Quantum Max Cut on a graph with 9 vertices and 17 edges

On 9 qubits, hᵢⱼ = (1 − SWAPᵢⱼ)/2 projects on a singlet. Bound the top eigenvalue λ of Σ hᵢⱼ over the 17 edges 1–2, 1–6, 1–7, 2–3, 2–8, 2–9, 3–4, 3–7, 4–5, 4–6, 5–6, 5–7, 6–7, 6–8, 7–8, 7–9, 8–9.

Bounds are rounded outwards (lower ones down, upper ones up). Percentages come from the printed bounds, and the share of λ that the matching achieves is rounded down.

Any state's score bounds λ from below. A maximum cut, {1,3,5,8,9} | {2,4,6,7}, misses 4–6, 6–7, 8–9, and scores 14/2 as a product state. Singlets on the matching 2–9, 3–7, 4–5, 6–8 leave 1/4 on the other edges, and score 4 + 13/4 = 7.25.

From above, a star of d edges has Σh ≤ (d+1)/2, so the positive parts of 2⟨h⟩ − 1 form a fractional matching. Its dual, yᵢ + yⱼ ≥ 1 with y = 1/2 on every vertex, gives λ ≤ (17 + 4.5)/2 = 10.75.

Squares of Hermitian operators are nonnegative, and expand by h² = h and {hᵢⱼ, hᵢₖ} = (hᵢⱼ + hᵢₖ − hⱼₖ)/2.
  (5 − 3(h₁₂ + h₁₆) − 2h₁₇)² = 25 − 13.5(h₁₂ + h₁₆) − 10h₁₇ − 4.5h₂₆ − 3(h₂₇ + h₆₇), weight 7
  (9 − 5h₁₂ − 4h₂₃ − 2h₂₈ − 3h₂₉)² = 81 − 42.5h₁₂ − 36h₂₃ − 20h₂₈ − 28.5h₂₉ − 10h₁₃ − 5h₁₈ − 7.5h₁₉ − 4h₃₈ − 6h₃₉ − 3h₈₉, weight 5
  (9 − 5(h₂₃ + h₃₄) − 4h₃₇)² = 81 − 42.5(h₂₃ + h₃₄) − 36h₃₇ − 12.5h₂₄ − 10(h₂₇ + h₄₇), weight 3
  (5 − 3(h₃₄ + h₄₅) − 2h₄₆)² = 25 − 13.5(h₃₄ + h₄₅) − 10h₄₆ − 4.5h₃₅ − 3(h₃₆ + h₅₆), weight 14
  (6 − 3(h₁₆ + h₆₈) − h₄₆ − 2(h₅₆ + h₆₇))² = 36 − 15(h₁₆ + h₆₈) − 6h₄₆ − 11(h₅₆ + h₆₇) − 1.5(h₁₄ + h₄₈) − 3(h₁₅ + h₁₇ + h₅₈ + h₇₈) − 4.5h₁₈ − (h₄₅ + h₄₇) − 2h₅₇, weight 14
  (7 − 2(h₁₇ + h₃₇ + h₇₈) − 3(h₅₇ + h₇₉) − h₆₇)² ≤ 49 − 13(h₁₇ + h₃₇ + h₇₈) − 18(h₅₇ + h₇₉) − 7h₆₇ − (h₁₆ + h₆₈) − 1.5h₅₆ − 3h₈₉ (non-edges dropped), weight 16
  (7 − 2h₂₈ − 4(h₆₈ + h₈₉) − 3h₇₈)² = 49 − 13h₂₈ − 22(h₆₈ + h₈₉) − 18h₇₈ − 4(h₂₆ + h₂₉) − 3h₂₇ − 6(h₆₇ + h₇₉) − 8h₆₉, weight 4
  (3 − 2(h₂₈ + h₂₉ + h₈₉))² = 9 − 6(h₂₈ + h₂₉ + h₈₉), weight 27
  (3 − 2(h₄₅ + h₄₆ + h₅₆))² = 9 − 6(h₄₅ + h₄₆ + h₅₆), weight 16
The weighted sum is ≥ 0, with constant 7×25 + 5×81 + 3×81 + 14×25 + 14×36 + 16×49 + 4×49 + 27×9 + 16×9 = 3044. Dropping non-edges, each coefficient of −h should reach 316:
  1–2: 7×13.5 + 5×42.5 = 307, short by 9
  1–6: 7×13.5 + 14×15 + 16×1 = 320.5
  1–7: 7×10 + 14×3 + 16×13 = 320
  2–3: 5×36 + 3×42.5 = 307.5, short by 8.5
  2–8: 5×20 + 4×13 + 27×6 = 314, short by 2
  2–9: 5×28.5 + 4×4 + 27×6 = 320.5
  3–4: 3×42.5 + 14×13.5 = 316.5
  3–7: 3×36 + 16×13 = 316
  4–5: 14×13.5 + 14×1 + 16×6 = 299, short by 17
  4–6: 14×10 + 14×6 + 16×6 = 320
  5–6: 14×3 + 14×11 + 16×1.5 + 16×6 = 316
  5–7: 14×2 + 16×18 = 316
  6–7: 7×3 + 14×11 + 16×7 + 4×6 = 311, short by 5
  6–8: 14×15 + 16×1 + 4×22 = 314, short by 2
  7–8: 14×3 + 16×13 + 4×18 = 322
  7–9: 16×18 + 4×6 = 312, short by 4
  8–9: 5×3 + 16×3 + 4×22 + 27×6 = 313, short by 3
Since h ≤ 1, λ ≤ (3044 + 50.5)/316 < 9.7928.

Diagonalization certifies 8.96705 ≤ λ ≤ 8.96706. Measured from the lower end, the stars are 20% off and these squares 9.2%. At level k of a hierarchy, a semidefinite program finds the best sum of squares of degree-k polynomials in Paulis or swaps:
  Pauli level 1 (36 moments): λ ≤ 12.7649, 42% off
  swap level 1 (414 moments): λ ≤ 9.0689, 1.1% off
  Pauli level 2 (414 moments, 0.2 s): λ ≤ 9.0015, 0.38% off
  swap level 1 plus products of two edges (1533 moments, 4 s): λ ≤ 8.96706, <0.001% off

Uncertified ⟨h⟩ at swap level 1 (in brackets, the top eigenstate): 0.68 (0.65) on 1–2, 0.63 (0.60) on 1–6, 0.55 (0.55) on 1–7, 0.58 (0.55) on 2–3, 0.52 (0.55) on 2–8, 0.53 (0.59) on 2–9, 0.74 (0.73) on 3–4, 0.58 (0.59) on 3–7, 0.69 (0.71) on 4–5, 0.29 (0.21) on 4–6, 0.43 (0.45) on 5–6, 0.60 (0.59) on 5–7, 0.16 (0.14) on 6–7, 0.76 (0.81) on 6–8, 0.40 (0.45) on 7–8, 0.61 (0.63) on 7–9, 0.32 (0.18) on 8–9. The relaxation puts 12.057 on the 36 pairs within {1…9}, where a total spin ≥ 1/2 allows (9 − 1)(9 + 3)/8 = 12. That constraint alone gives 9.0658, closing 3% of the gap.

Total spin 9/2 scores 0. For each lower total spin S, the top eigenvalue, and its bound from swap level 1 with ⟨hS²⟩ = S(S+1)⟨h⟩ imposed:
  S = 7/2, irrep [8,1], dimension 9 − 1 = 8: 3.736; bound 3.737
  S = 5/2, irrep [7,2], dimension 36 − 9 = 27: 6.236; bound 6.348
  S = 3/2, irrep [6,3], dimension 84 − 36 = 48: 8.193; bound 8.272
  S = 1/2, irrep [5,4], dimension 126 − 84 = 42: 8.967; bound 9.059
Only S = 1/2 has a bound reaching λ.

By the printed squares alone, the matching achieves 7.25/9.7928 ≥ 74.0% of λ.